An expectation value from energy bounds for a quadratic-plus-quartic potential in four dimensions

(a) A particle in four dimensions has H = −∇² + V with V = r⁴/4 + r² (ħ²/2m = 1). E₀ is its lowest energy with angular momentum ℓ = 1. Enclose ⟨r⟩₀, the average in the eigenstate of energy E₀.
(b) As in (a), with V = r⁴/4 + 2r².
(c) As in (a), with V = r⁴/4 + 4r².

Bounds are rounded outwards (lower ones down, upper ones up). Gaps and percentages come from the rounded numbers as printed.

(a) Writing ψ = rYf(r), with Y a spherical harmonic, makes f a radial function in 6 dimensions, with ∇²f = f″ + 5f′/r and weight r⁵.

If H + λO ≥ e, then E₀ + λ⟨O⟩₀ ≥ e. With an upper bound on E₀, each sign of λ bounds ⟨O⟩₀ from one side. Here O = r. Take f = (1 + 5r²/16)φ with φ = e^(−15r²/16), so that f′/φ = −75r³/128 − 5r/4. Averaging over the normalized φ², ⟨rⁿ⁺²⟩/⟨rⁿ⟩ = 4(n + 6)/15, so ⟨r²⟩ = 8/5, ⟨r⁴⟩ = 256/75, ⟨r⁶⟩ = 2048/225 and ⟨r⁸⟩ = 32768/1125. Then
  norm = ⟨25r⁴/256 + 5r²/8 + 1⟩ = 1/3 + 1 + 1 = 7/3
  kinetic = ⟨5625r⁶/16384 + 375r⁴/256 + 25r²/16⟩ = 25/8 + 5 + 5/2 = 85/8
  potential = ⟨25r⁸/1024 + 65r⁶/256 + 7r⁴/8 + r²⟩ = 32/45 + 104/45 + 224/75 + 8/5 = 1712/225
and E₀ ≤ (85/8 + 1712/225)/(7/3) = 32821/4200 < 7.815. That decimal is used below.

For real W(r), integrating ‖f′ + Wf‖² by parts gives H = A†A + U, with A = d/dr + W and U = V + div W − W², where div W = W′ + 5W/r (it is enough to treat f that vanish near r = 0). As A†A ≥ 0, H ≥ inf U, and a number lies under U if the difference can be written with no negative term.

With λ = 1, V becomes r⁴/4 + r² + r. For W = 3r/2,
  div W = 9 and W² = 9r²/4
  U = r⁴/4 − 5r²/4 + r + 9
  U − 80/9 = r⁴/4 − 5r²/4 + r + 1/9 = (r − 4/3)²(r²/4 + 2r/3 + 1/18) + (1/36)(r − 2/3)² ≥ 0
so H + O ≥ 80/9 > 8.888. Hence ⟨O⟩₀ ≥ (80/9 − 7.815) = 1933/1800 > 1.073.

With λ = −1, V becomes r⁴/4 + r² − r. For W = r²/5 + 53r/50,
  div W = 7r/5 + 159/25 and W² = r⁴/25 + 53r³/125 + 2809r²/2500
  U = 21r⁴/100 − 53r³/125 − 309r²/2500 + 2r/5 + 159/25
  U − 101/16 = (r − 3/2)²(21r²/100 + 139r/675 + 19/900) + r³/13500 + 17r²/30000 ≥ 0
so H − O ≥ 101/16 > 6.312. Hence ⟨O⟩₀ ≤ (101/16 − 7.815)/(−1) = 601/400 < 1.503.

So 1.073 ≤ ⟨r⟩₀ ≤ 1.503, a gap of 113% of the observable's standard deviation (0.381). Numerically (uncertified) ⟨r⟩₀ ≈ 1.3572. On the same scale the lower bound misses it by 75%, and the upper by 38%.

(b) Take f = (1 + 3r²/10)φ with φ = e^(−21r²/20), so that f′/φ = −63r³/100 − 3r/2. Averaging over the normalized φ², ⟨rⁿ⁺²⟩/⟨rⁿ⟩ = 5(n + 6)/21, so ⟨r²⟩ = 10/7, ⟨r⁴⟩ = 400/147, ⟨r⁶⟩ = 20000/3087 and ⟨r⁸⟩ = 400000/21609. Then
  norm = ⟨9r⁴/100 + 3r²/5 + 1⟩ = 12/49 + 6/7 + 1 = 103/49
  kinetic = ⟨3969r⁶/10000 + 189r⁴/100 + 9r²/4⟩ = 18/7 + 36/7 + 45/14 = 153/14
  potential = ⟨9r⁸/400 + 33r⁶/100 + 29r⁴/20 + 2r²⟩ = 1000/2401 + 2200/1029 + 580/147 + 20/7 = 67400/7203
and E₀ ≤ (153/14 + 67400/7203)/(103/49) < 9.651. That decimal is used below.

With λ = 2, V becomes r⁴/4 + 2r² + 2r. For W = 59r/30,
  div W = 59/5 and W² = 3481r²/900
  U = r⁴/4 − 1681r²/900 + 2r + 59/5
  U − 59/5 = r⁴/4 − 1681r²/900 + 2r = (1/4)r²(r − 3/2)² + (3/4)r(r − 13/8)² + 13r²/1800 + 5r/256 ≥ 0
so H + 2O ≥ 59/5 = 11.8. Hence ⟨O⟩₀ ≥ (59/5 − 9.651)/2 = 2149/2000 > 1.074.

With λ = −2, V becomes r⁴/4 + 2r² − 2r. For W = 3r/2,
  div W = 9 and W² = 9r²/4
  U = r⁴/4 − r²/4 − 2r + 9
  U − 20/3 = r⁴/4 − r²/4 − 2r + 7/3 = (1/4)(r² − 19/10)² + (7/10)(r − 10/7)² + 19/8400 ≥ 0
so H − 2O ≥ 20/3 > 6.666. Hence ⟨O⟩₀ ≤ (20/3 − 9.651)/(−2) = 8953/6000 < 1.493.

So 1.074 ≤ ⟨r⟩₀ ≤ 1.493, a gap of 117% of the observable's standard deviation (0.357). Numerically (uncertified) ⟨r⟩₀ ≈ 1.2545. On the same scale the lower bound misses it by 51%, and the upper by 67%.

(c) Take f = (1 + r²/6)φ with φ = e^(−5r²/4), so that f′/φ = −5r³/12 − 13r/6. Averaging over the normalized φ², ⟨rⁿ⁺²⟩/⟨rⁿ⟩ = (n + 6)/5, so ⟨r²⟩ = 6/5, ⟨r⁴⟩ = 48/25, ⟨r⁶⟩ = 96/25 and ⟨r⁸⟩ = 1152/125. Then
  norm = ⟨r⁴/36 + r²/3 + 1⟩ = 4/75 + 2/5 + 1 = 109/75
  kinetic = ⟨25r⁶/144 + 65r⁴/36 + 169r²/36⟩ = 2/3 + 52/15 + 169/30 = 293/30
  potential = ⟨r⁸/144 + 7r⁶/36 + 19r⁴/12 + 4r²⟩ = 8/125 + 56/75 + 76/25 + 24/5 = 3244/375
and E₀ ≤ (293/30 + 3244/375)/(109/75) = 13813/1090 < 12.673. That decimal is used below.

With λ = 2, V becomes r⁴/4 + 4r² + 2r. For W = 47r/20 + 1/(125r),
  div W = 141/10 + 4/(125r²) and W² = 2209r²/400 + 47/1250 + 1/(15625r²)
  U = r⁴/4 − 609r²/400 + 2r + 8789/625 + 499/(15625r²)
  r²(U − 74/5) = r⁶/4 − 609r⁴/400 + 2r³ − 461r²/625 + 499/15625 = (r − 2/5)²[r(r − 6/5)²(r/4 + 4/5) + (63/400)(r − 34/35)² + 1859/135625] + (49/38750)(r − 76/35)² ≥ 0
so H + 2O ≥ 74/5 = 14.8. Hence ⟨O⟩₀ ≥ (74/5 − 12.673)/2 = 2127/2000 > 1.063.

With λ = −2, V becomes r⁴/4 + 4r² − 2r. For W = 2r,
  div W = 12 and W² = 4r²
  U = r⁴/4 − 2r + 12
  U − 101/10 = r⁴/4 − 2r + 19/10 = (1/4)(r² − 8/5)² + (4/5)(r − 5/4)² + 1/100 ≥ 0
so H − 2O ≥ 101/10 = 10.1. Hence ⟨O⟩₀ ≤ (101/10 − 12.673)/(−2) = 2573/2000 < 1.287.

So 1.063 ≤ ⟨r⟩₀ ≤ 1.287, a gap of 69% of the observable's standard deviation (0.324). Numerically (uncertified) ⟨r⟩₀ ≈ 1.1188. On the same scale the lower bound misses it by 17%, and the upper by 52%.